An electron in a layer with a Coulomb-like wall potential and an electric field: hypervirial bounds

In effective atomic units, H = −½ d²/dz² − 0.5/z + 0.1z acts in the 1D continuum region 0 < z < 4, with ψ = 0 on both walls. The electric force is 0.1, towards the left wall. Use moments of the density to locate E, the second level, and its force on the wall at z = R = 4, meaning −∂E/∂R at fixed potential.

Bounds, including intermediate ones, are rounded outwards (lower ones down, upper ones up). Gaps come from the printed numbers.

With z = 4x and e = 32E, u = ψ obeys −u″ + Qu = eu, where Q = −4/x + (64/5)x. Let ∫u² dx = 1 and w = u′(1)². For g(0) = 0, the commutator with g∂ + ∂g gives ⟨Dg⟩ = g(1)w, where Dg = ½g‴ + 2(e − Q)g′ − Q′g. So
  g = x: w = 2e + 4⟨1/x⟩ − (192/5)⟨x⟩
  g = x²: w = 4e⟨x⟩ + 12 − 64⟨x²⟩
  g = x³: w = 6e⟨x²⟩ + 3 + 20⟨x⟩ − (448/5)⟨x³⟩
  g = x⁴: w = 8e⟨x³⟩ + 12⟨x⟩ + 28⟨x²⟩ − (576/5)⟨x⁴⟩
  g = x⁵: w = 10e⟨x⁴⟩ + 30⟨x²⟩ + 36⟨x³⟩ − (704/5)⟨x⁵⟩
  g = x⁶: w = 12e⟨x⁵⟩ + 60⟨x³⟩ + 44⟨x⁴⟩ − (832/5)⟨x⁶⟩
  g = x⁷: w = 14e⟨x⁶⟩ + 105⟨x⁴⟩ + 52⟨x⁵⟩ − 192⟨x⁷⟩
  g = x⁸: w = 16e⟨x⁷⟩ + 168⟨x⁵⟩ + 60⟨x⁶⟩ − (1088/5)⟨x⁸⟩
If Dg > 0 inside and g(1) ≤ 0, the two sides have opposite signs, so no level has that e. Dg is linear in e, so checking two energies excludes all between. The windows below are placed knowing the levels, from local-energy bounds.

g = −10x² + 51x³ − 90x⁴ + 67x⁵ − 18x⁶ has g(1) = 0 and
  x·Dg = e(−40x² + 306x³ − 720x⁴ + 670x⁵ − 216x⁶) + 33x − 60x² + 130x³ − (16188/5)x⁴ + 9576x⁵ − (47168/5)x⁶ + (14976/5)x⁷.
At e = 13 that is 33x − 580x² + 4108x³ − (62988/5)x⁴ + 18286x⁵ − (61208/5)x⁶ + (14976/5)x⁷, which stays above 0.44x on 0 < x < 1, coming closest near x = 0.59.
At e = 15 that is 33x − 660x² + 4720x³ − (70188/5)x⁴ + 19626x⁵ − (63368/5)x⁶ + (14976/5)x⁷, which stays above 1.2x on 0 < x < 1, coming closest near x = 0.12.
This excludes 13 ≤ e ≤ 15.

g = −18x² + 124x³ − 315x⁴ + 378x⁵ − 218x⁶ + 49x⁷ has g(1) = 0 and
  x·Dg = e(−72x² + 744x³ − 2520x⁴ + 3780x⁵ − 2616x⁶ + 686x⁷) + 156x − 1300x² + 3672x³ − (52912/5)x⁴ + 31841x⁵ − (253372/5)x⁶ + (181376/5)x⁷ − 9408x⁸.
At e = 20 that is 156x − 2740x² + 18552x³ − (304912/5)x⁴ + 107441x⁵ − (514972/5)x⁶ + (249976/5)x⁷ − 9408x⁸, which stays above 3x on 0 < x < 1, coming closest near x = 0.17.
At e = 22 that is 156x − 2884x² + 20040x³ − (330112/5)x⁴ + 115001x⁵ − (541132/5)x⁶ + (256836/5)x⁷ − 9408x⁸, which stays above 0.6x on 0 < x < 1, coming closest near x = 0.63.
This excludes 20 ≤ e ≤ 22.

g = −8x² + 41x³ + 157x⁴ − 1614x⁵ + 4883x⁶ − 7505x⁷ + 6368x⁸ − 2848x⁹ + 526x¹⁰ has g(1) = 0 and
  x·Dg = e(−32x² + 246x³ + 1256x⁴ − 16140x⁵ + 58596x⁶ − 105070x⁷ + 101888x⁸ − 51264x⁹ + 10520x¹⁰) + 27x + 2704x² − 43512x³ + (1156012/5)x⁴ − (2956297/5)x⁵ + (4534076/5)x⁶ − (5740736/5)x⁷ + 1436656x⁸ − (6728504/5)x⁹ + (3463168/5)x¹⁰ − (706944/5)x¹¹.
At e = 48 that is 27x + 1168x² − 31704x³ + (1457452/5)x⁴ − (6829897/5)x⁵ + (18597116/5)x⁶ − (30957536/5)x⁷ + 6327280x⁸ − (19031864/5)x⁹ + (5987968/5)x¹⁰ − (706944/5)x¹¹, which stays above 0.16x on 0 < x < 1, coming closest near x = 0.72.
At e = 49 that is 27x + 1136x² − 31458x³ + (1463732/5)x⁴ − (6910597/5)x⁵ + (18890096/5)x⁶ − (31482886/5)x⁷ + 6429168x⁸ − (19288184/5)x⁹ + (6040568/5)x¹⁰ − (706944/5)x¹¹, which stays above 0.82x on 0 < x < 1, coming closest near x = 0.72.
This excludes 48 ≤ e ≤ 49.

Local-energy bounds show that the second level is the only one between e = 22 and 48, with the next Δ ≈ 47.8 higher. For each degree of g, linear programs extend chains of excluded windows inwards from those two values until the steps become small, each aimed part of the way to the known level and checked exactly. On what is left, any g with g(1) = 1 puts w between the extremes of Dg.
degree | new windows | e ≥ | e ≤ | gap/Δ | w ≥ | w ≤ | seconds
4 | 0 | 22 | 48 | 0.54 | – | – | 0.05
6 | 0 | 22 | 48 | 0.54 | – | – | 0.08
8 | 5 | 30 | 48 | 0.38 | 54 | 92 | 0.2
10 | 9 | 32.1 | 39.4 | 0.15 | 57 | 74 | 0.4
12 | 18 | 32.9 | 34.9 | 0.042 | 58.8 | 63.1 | 0.7
14 | 20 | 33.03 | 33.77 | 0.015 | 58.9 | 60.7 | 1
16 | 4 | 33.08 | 33.74 | 0.014 | 59.0 | 60.6 | 0.5
The best of these give 1.033 ≤ E ≤ 1.055, and the force w/(2R³) = w/128 lies between 0.460 and 0.474.

The eigenfunction has e ≈ 33.22, ⟨1/x⟩ ≈ 3.231, ⟨x⟩ ≈ 0.5202 and ⟨x²⟩ ≈ 0.3396 (uncertified), so the first relation reads w ≈ 66.44 + 12.92 − 19.98 ≈ 59.4.